Relaxation rate of a birth–death process with stimulated and spontaneous emission

A count n = 0, 1, 2, … rises by one at rate b(n) = n(n − 1) + 0.5(n + 1) (pairwise autocatalysis + stimulated and spontaneous emission) and falls by one at rate d(n) = 0.02n(n − 1)(n − 2) + 0.1n(n + 6) (three-body loss + recombination with an excess partner). Bound the generator's gap Δ, with no cut-off on n.

Bounds are rounded outwards (lower ones down, upper ones up), and the constant B in Hardy's inequality is rounded up. Percentages come from the printed bounds.

For any observable f, the differences f(n+1) − f(n) decay under a tridiagonal matrix whose row n is −d(n), a(n) = b(n) + d(n+1), −b(n+1). Constants drop out, so its lowest level is Δ. A positive trial vector with successive ratios v(n) gives Chen's Barta-type bound Δ ≥ inf κ(n), κ = a(n) − d(n)/v(n−1) − b(n+1)v(n).
With v = 1, κ = 0.06n² − 1.86n + 0.2, and runs 0.2, −1.6, −3.28, −4.84, −6.28, −7.6, −8.8, −9.88, −10.84, −11.68, −12.4, −13, −13.48, −13.84, …. Its least value is further out, at n = 15, and gives no bound.

From π(n+1)/π(n) = b(n)/d(n+1), the equilibrium π runs 1.5×10⁻¹⁰, 1.1×10⁻¹⁰, 6.6×10⁻¹¹, 8.2×10⁻¹¹, 1.5×10⁻¹⁰, 3.2×10⁻¹⁰, 7.6×10⁻¹⁰, 1.9×10⁻⁹, 4.9×10⁻⁹, 1.3×10⁻⁸, 3.2×10⁻⁸, 8.0×10⁻⁸, 1.9×10⁻⁷, 4.5×10⁻⁷, 1.0×10⁻⁶, 2.3×10⁻⁶, 4.8×10⁻⁶, 9.9×10⁻⁶, 0.000020, 0.000038, 0.000071, 0.00013, …, with median 44 and peaks at 0 and 44. Hardy's inequality gives Δ ≥ 1/(4B), where B is the largest product of a tail's probability and the resistance Σ1/(πb) between it and the median. From the unrounded π, the largest on each side are 1.49×10⁻¹⁰ × 2.93×10¹⁰ for n ≤ 0 and 0.239 × 0.0549 for n ≥ 50. So Δ ≥ 1/(4 × 4.37) ≥ 0.0572.

To force κ ≥ x, take p(n) = b(n+1)v(n) from the pivots p(n) = a(n) − x − b(n)d(n)/p(n−1):
n | b | d | a | p at x = 0.178, rounded down | at 0.18, up
0 | 0.5 | 0 | 1.2 | 1.022 | 1.02
1 | 1 | 0.7 | 2.6 | 1.737 | 1.734
2 | 3.5 | 1.6 | 6.32 | 2.918 | 2.911
3 | 8 | 2.82 | 12.48 | 4.57 | 4.551
4 | 14.5 | 4.48 | 21.2 | 6.807 | 6.747
5 | 23 | 6.7 | 32.6 | 9.783 | 9.581
6 | 33.5 | 9.6 | 46.8 | 13.74 | 13.06
7 | 46 | 13.3 | 63.92 | 19.21 | 16.9
8 | 60.5 | 17.92 | 84.08 | 27.46 | 19.75
9 | 77 | 23.58 | 107.4 | 41.1 | 15.29
10 | 95.5 | 30.4 | 134 | 63.18 | −56.05
11 | 116 | 38.5 | 164 | 93.13 | –
12 | 138.5 | 48 | 197.52 | 125.9 | –
13 | 163 | 59.02 | 234.68 | 158 | –
14 | 189.5 | 71.68 | 275.6 | 189.4 | –
15 | 218 | 86.1 | 320.4 | 221.1 | –
16 | 248.5 | 102.4 | 369.2 | 253.9 | –
17 | 281 | 120.7 | 422.12 | 288.3 | –
18 | 315.5 | 141.12 | 479.28 | 324.6 | –
19 | 352 | 163.78 | 540.8 | 363 | –
20 | 390.5 | 188.8 | 606.8 | 403.5 | –
21 | 431 | 216.3 | 677.4 | 446.1 | –
22 | 473.5 | 246.4 | 752.72 | 491 | –
23 | 518 | 279.22 | 832.88 | 538.1 | –
24 | 564.5 | 314.88 | 918 | 587.4 | –
25 | 613 | 353.5 | 1008.2 | 639.1 | –
26 | 663.5 | 395.2 | 1103.6 | 693.1 | –
27 | 716 | 440.1 | 1204.32 | 749.5 | –
28 | 770.5 | 488.32 | 1310.48 | 808.2 | –
29 | 827 | 539.98 | 1422.2 | 869.4 | –
30 | 885.5 | 595.2 | 1539.6 | 933.1 | –
31 | 946 | 654.1 | 1662.8 | 999.4 | –
32 | 1008.5 | 716.8 | 1791.92 | 1068 | –
33 | 1073 | 783.42 | 1927.08 | 1139 | –
34 | 1139.5 | 854.08 | 2068.4 | 1213 | –
35 | 1208 | 928.9 | 2216 | – | –
As p(34) ≥ b(35), continue with v = 1. Then κ(35 + j) − 0.178 ≥ 0.06j² + 2.34j + 8.422 ≥ 0, so Δ ≥ 0.178. The pivot −56.05 shows that a finite block has a level at or below 0.18, so Δ ≤ 0.18.

The same two tests, with x optimized:
pivots kept | tail v | Δ ≥ | Δ ≤ | width over the best upper bound | seconds
3 | 1 | none | 0.551 | – | 0.05
5 | 1 | none | 0.275 | – | 0.04
8 | 1 | none | 0.1861 | – | 0.05
10 | 1 | none | 0.1801 | – | 0.04
13 | 1 | none | 0.1791 | – | 0.04
15 | 1 | none | 0.17899 | – | 0.04
18 | 1 | none | 0.17898 | – | 0.05

So 0.178 ≤ Δ ≤ 0.17898, a width of 0.55% of the upper bound. Hardy reaches 32% of that bound. The test function n has ⟨b⟩/Var n ≈ 2009/51.3, about 219 times that bound (uncertified).